Five strictly correlated electrons in a harmonic wire

On a continuous line, ρ is the density of oscillator levels of unit length, occupied by 2 in n = 0, 1 in n = 1 and 2 in n = 2. Pairs at distance d repel with w = exp(−d/2). V is the least mean repulsion of any plan, a joint distribution of the five positions with density ρ.

Bounds on the repulsion are rounded outwards (lower ones down, upper ones up), but the terms of a sum to the nearest. Gaps come from the printed numbers.

Let N(x) be the mean number to the left of x. For falling, convex w, Seidl's plan is optimal (Colombo, De Pascale and Di Marino): draw t uniformly from (0, 1), and put the electrons where N(x) = t, t + 1, t + 2, t + 3 and t + 4. It keeps the count in every interval as steady as whole numbers allow. Here the electrons' territories meet at x = −1.21, −0.31, 0.31 and 1.21.

To bound its energy, cut t into K equal slices. Since w is convex, a pair's mean repulsion in a slice is at least w at its mean distance (Jensen), and at most the chord of w there, drawn across all distances that the positions' ranges allow (w at the least, if they are unbounded). For K = 5, with the chords from unrounded positions:
t | ranges of the positions | mean positions | repulsion ≥ | ≤
0 to 0.2 | −∞ to −2.03, −1.21 to −1.02, −0.31 to −0.18, 0.31 to 0.46, 1.21 to 1.38 | −2.3208, −1.1155, −0.2445, 0.3825, 1.2938 | 0.5474 + 0.3541 + 0.2588 + 0.1641 + 0.6469 + 0.4728 + 0.2998 + 0.7309 + 0.4634 + 0.6340 ≥ 4.572 | 4.852
0.2 to 0.4 | −2.03 to −1.76, −1.02 to −0.83, −0.18 to −0.06, 0.46 to 0.63, 1.38 to 1.56 | −1.885, −0.925, −0.119, 0.542, 1.469 | 0.6188 + 0.4135 + 0.2972 + 0.1869 + 0.6683 + 0.4802 + 0.3021 + 0.7186 + 0.4520 + 0.6291 ≥ 4.766 | 4.788
0.4 to 0.6 | −1.76 to −1.56, −0.83 to −0.63, −0.06 to 0.06, 0.63 to 0.83, 1.56 to 1.76 | −1.656, −0.727, 0.000, 0.727, 1.656 | 0.62845 + 0.43692 + 0.30377 + 0.19090 + 0.69524 + 0.48336 + 0.30377 + 0.69524 + 0.43692 + 0.62845 ≥ 4.803 | 4.823
0.6 to 0.8 | −1.56 to −1.38, −0.63 to −0.46, 0.06 to 0.18, 0.83 to 1.02, 1.76 to 2.03 | −1.469, −0.542, 0.119, 0.925, 1.885 | 0.6291 + 0.4520 + 0.3021 + 0.1869 + 0.7186 + 0.4802 + 0.2972 + 0.6683 + 0.4135 + 0.6188 ≥ 4.766 | 4.788
0.8 to 1 | −1.38 to −1.21, −0.46 to −0.31, 0.18 to 0.31, 1.02 to 1.21, 2.03 to ∞ | −1.2938, −0.3825, 0.2445, 1.1155, 2.3208 | 0.6340 + 0.4634 + 0.2998 + 0.1641 + 0.7309 + 0.4728 + 0.2588 + 0.6469 + 0.3541 + 0.5474 ≥ 4.572 | 4.852

Averaging over the slices, with the last upper bound standing for V in gap/V:
K | V ≥ | V ≤ | gap/V | time
1 | 4.68 | 6.53 | 39% | 0.02 s
2 | 4.69 | 5.25 | 12% | 0.02 s
5 | 4.6958 | 4.8206 | 2.7% | 0.06 s
20 | 4.6986 | 4.7155 | 0.36% | 0.2 s
100 | 4.69919 | 4.70133 | 0.046% | 0.9 s
500 | 4.69926 | 4.69958 | 0.0068% | 5 s

The dual certificate is the Kantorovich potential u, whose slope at x is the leftward force from the other electrons when one is at x. With u(−∞) = 0, uncertified and from unrounded positions:
x | ρ | N(x) | the others | u′ | u
−2.5 | 0.16 | 0.040 | −1.2, −0.3, 0.3, 1.2 | 0.62 | 1.26
−2 | 0.61 | 0.218 | −1.0, −0.2, 0.5, 1.4 | 0.74 | 1.60
−1.5 | 1.1 | 0.665 | −0.6, 0.1, 0.9, 1.8 | 0.78 | 1.99
−1 | 1.0 | 1.223 | −2.0, −0.2, 0.5, 1.4 | 0.41 | 2.30
−0.5 | 1.2 | 1.748 | −1.4, 0.1, 1.0, 1.9 | 0.43 | 2.52
0 | 1.7 | 2.500 | −1.7, −0.7, 0.7, 1.7 | 0.00 | 2.62
0.5 | 1.2 | 3.252 | −1.9, −1.0, −0.1, 1.4 | −0.43 | 2.52
1 | 1.0 | 3.777 | −1.4, −0.5, 0.2, 2.0 | −0.41 | 2.30
1.5 | 1.1 | 4.335 | −1.8, −0.9, −0.1, 0.6 | −0.78 | 1.99
2 | 0.61 | 4.782 | −1.4, −0.5, 0.2, 1.0 | −0.74 | 1.60
2.5 | 0.16 | 4.960 | −1.2, −0.3, 0.3, 1.2 | −0.62 | 1.26